Two spinless fermions in a triple well, in one dimension

Two spinless fermions (ħ = m = 1) move in the continuum on the whole line, in the potential v(x) = −2/cosh²(x + 2.5) − 2/cosh²(x) − 2/cosh²(x − 2.5). They have the Rydberg-dressed repulsion w(r) = 2/[1 + r⁶]. E is the lowest level, and E′ the second level.

Bounds, including those on v and orbital energies, are rounded outwards (lower ones down, upper ones up). Gaps come from the printed numbers.

Cutting the line at ±9 with Neumann conditions can only lower E, and v ≥ −0.001 outside. With one or two particles out there, their repulsion dropped and the rest bounded as below, the energy is at least −1.557 − 0.001 = −1.558 or −2 × 0.001 = −0.002. So a lower bound for |x| < 9 holds on the whole line, up to −1.558.

Inside the cuts, orbitals 1 to 5 have energies of at least −1.5569, −1.3495, −1.1288, −0.3750, −0.0656. Dropping w gives E ≥ −1.5569 − 1.3495 = −2.9064.

A preliminary trial state gives E ≤ −2.86. Bazley's inequality w ≥ P[P(w + c)⁻¹P]⁻¹P − c holds for any projection P and shift c > 0. If P keeps the orbital products with energy under the cutoff −2.86 + c, all others stay at or above −2.86, and a finite matrix gives the bound. For the orbitals (1,2) alone, ⟨w⟩ ≈ 0.406 − 0.336 ≈ 0.070 would become 1/5.950 − 0.15 ≈ 0.018 at c = 0.15. The cutoff −2.71 keeps one state and gives −2.889. The best trial state's main configurations in the first eight orbitals have these uncertified weights.
orbitals | energy | in that matrix's lowest state | in the best trial state
(1,2) | −1.5569 − 1.3495 = −2.9064 | 1.0000 | 0.9789
(2,3) | −1.3495 − 1.1288 = −2.4783 | left out | 0.0161
(3,4) | −1.1288 − 0.3750 = −1.5038 | left out | 0.0029
(1,4) | −1.5569 − 0.3750 = −1.9319 | left out | 0.0008
(4,5) | −0.3750 − 0.0656 = −0.4406 | left out | 0.0003
all others | – | under 0.0005 | 0.0010

Rayleigh–Ritz with walls at ±9 gives upper bounds, and gaps are relative to w's effect, 0.0452.
c | cutoff | Neumann states | lower | upper | gap | time
0.15 | −2.71 | 1 | −2.889 | −2.836 | 117% | 20 ms
1 | −1.86 | 4 | −2.869 | −2.850 | 42% | 20 ms
2 | −0.86 | 21 | −2.8640 | −2.8572 | 15% | 20 ms
5 | 2.14 | 90 | −2.8615 | −2.8604 | 2.4% | 30 ms
10 | 7.14 | 222 | −2.861243 | −2.861170 | 0.16% | 60 ms
30 | 27.14 | 739 | −2.8612136 | −2.8612062 | 0.016% | 0.62 s
So −2.8612136 ≤ E ≤ −2.8612062. The trial state has ⟨w⟩ ≈ 0.0295 and largest natural occupations 0.996, 0.996, 0.004, 0.004, with 0.72, 0.56 and 0.72 particles nearest to x = −2.5, 0 and 2.5.

The same method encloses the other states.
state | bound without w (inside the cuts) | main orbitals and weight | lower | upper | minus E
second level | −2.6857 | (1,3), 99% | −2.603570 | −2.603554 | [0.2576362, 0.2576596]
third level | −2.4783 | (2,3), 97% | −2.407466 | −2.407451 | [0.4537402, 0.4537626]

Other repulsions give:
w | E | E′ − E
0.2/[1 + r⁶] | [−2.89972, −2.89971] | [0.22494, 0.22497]
0.5/[1 + r⁶] | [−2.89101, −2.89100] | [0.23108, 0.23111]
1/[1 + r⁶] | [−2.87899, −2.87897] | [0.24068, 0.24073]
3/[1 + r⁶] | [−2.84854, −2.84849] | [0.27193, 0.27208]